SU(2) electrons at fillings 1/2, 2/3 and 11/10 of graphene's N = 1 Landau level, above a metal gate

Electrons with two degenerate flavours on the infinite plane are confined to graphene's N = 1 Landau level, with ν particles per flux quantum. Lengths are in magnetic lengths ℓ, and energies in e²/ℓ. A metal plane at distance 6 gives each charge an opposite image. The pair potential is v(r) = 1/r − 1/√(r² + 144), with transform v̂(k) = 2π(1 − exp(−12k))/k. The level's form factor is F = 1 − (1/4)x, with x = k². We bound ε, the least interaction energy per particle less the uniform mean field, over all flavour states, in this projected model.

Bounds are rounded outwards: lower ones down, and upper ones (the trial states' energies) up. Gaps and percentages come from the printed numbers.

The guiding centres Rⱼ have a structure factor s = ⟨|Σⱼ exp(ik·Rⱼ)|²⟩/N ≥ 0, averaged over angles and without the mean density's peak. Write x = k² and [f] = ∫s f exp(−x/2) dx. A particle has on average aₘ = 2ν − 2(−1)ᵐ + [Lₘ] ≥ 0 partners of relative angular momentum m, with Laguerre's Lₘ(x). Swapping a pair's flavours gives −(−1)ᵐ, so the SU(2) generators' structure factor, also nonnegative, has moments [Lₘ]′ = 3 − (3/2)aₘ for even m and −3 + (1/2)aₘ for odd m. Pairs of holes can't be negative in number either, so aₘ ≥ 12 − 12/ν for odd m and 4 − 4/ν for even m. With U = (1 − (1/4)x)² v̂/(4π), ε = ε₀ + [U]/2, where ε₀ = −½∫U exp(−x/2) dx = −0.38972, rounded down. Since s ≥ 0, any W ≤ U has [W] ≤ [U], and any Y ≥ 0 has [Y] ≥ 0. A certificate is a W whose moment the constraints bound from below. Interval arithmetic proves each inequality for all x > 0.

ν = 1/2. No short certificate was found that gains much.

ν = 2/3. No short certificate was found that gains much.

ν = 11/10. No short certificate was found that gains much.

Upper bounds come from Hartree–Fock states with full flavours and one partly filled. Uniform occupation f of a flavour gives its particles fε₀. Each crystal starts as named and is iterated towards self-consistency, which changes its pattern where marked. One crystal that converged poorly is left out.

State | ν = 1/2 | ν = 2/3 | ν = 11/10
uniform occupation | −0.194 | −0.259 | −0.3578
stripes | −0.310 (period 4.1) | −0.332 (period 4.3) | −0.3686 (period 6.5)
triangular Wigner crystal | −0.320 | −0.347 (of holes) | −0.3717
triangular crystal of 2-particle bubbles | −0.311 | −0.325 (of holes) | −0.3708 (relaxed to a honeycomb)
triangular crystal of 3-particle bubbles | −0.293 | – | –

Optimized lower bounds follow, first from the pair constraints up to a given m, and last with one group of them left out.

Constraints | ν = 1/2 | ν = 2/3 | ν = 11/10 | Time
s ≥ 0 alone | −0.390 | −0.390 | −0.3898 | –
m ≤ 1 | −0.390 | −0.390 | −0.3898 | 0.03 s
m ≤ 3 | −0.390 | −0.390 | −0.3898 | 0.04 s
m ≤ 5 | −0.390 | −0.390 | −0.3898 | 0.06 s
m ≤ 7 | −0.390 | −0.390 | −0.3898 | 0.09 s
m ≤ 11 | −0.388 | −0.390 | −0.3898 | 0.1 s
m ≤ 15 | −0.388 | −0.390 | −0.3898 | 0.2 s
m ≤ 19 | −0.388 | −0.390 | −0.3898 | 0.2 s
m ≤ 19 without aₘ ≥ 0 | −0.390 | −0.390 | −0.3898 | –
m ≤ 19 without the flavour channel | −0.388 | −0.390 | −0.3898 | –
m ≤ 19 without hole pairs | – | – | −0.3898 | –

With gaps relative to the best trial energy:
At ν = 1/2, −0.388 ≤ ε ≤ −0.320 (21%); at maximal polarization, the pair constraints of the one partly filled flavour give ε ≥ −0.386.
At ν = 2/3, −0.390 ≤ ε ≤ −0.347 (12%); at maximal polarization, the pair constraints of the one partly filled flavour give ε ≥ −0.369.
At ν = 11/10, −0.3898 ≤ ε ≤ −0.3717 (4.9%); at maximal polarization, the pair constraints of the one partly filled flavour give ε ≥ −0.3723.

The first amplitudes at the relaxations' optima are uncertified, and 0 means under 0.0005. They're left out for ν = 2/3 and ν = 11/10.

m | 0 | 1 | 2 | 3 | 4 | 5 | 6 | 7
pseudopotential Vₘ | 0.625 | 0.411 | 0.296 | 0.215 | 0.174 | 0.148 | 0.129 | 0.114
ν = 1/2: aₘ with pair constraints | 0 | 0.09 | 0 | 4.60 | 1.37 | 0 | 0 | 0
in the best trial state | 0 | 1.17 | 0 | 2.57 | 0 | 1.99 | 0 | 1.50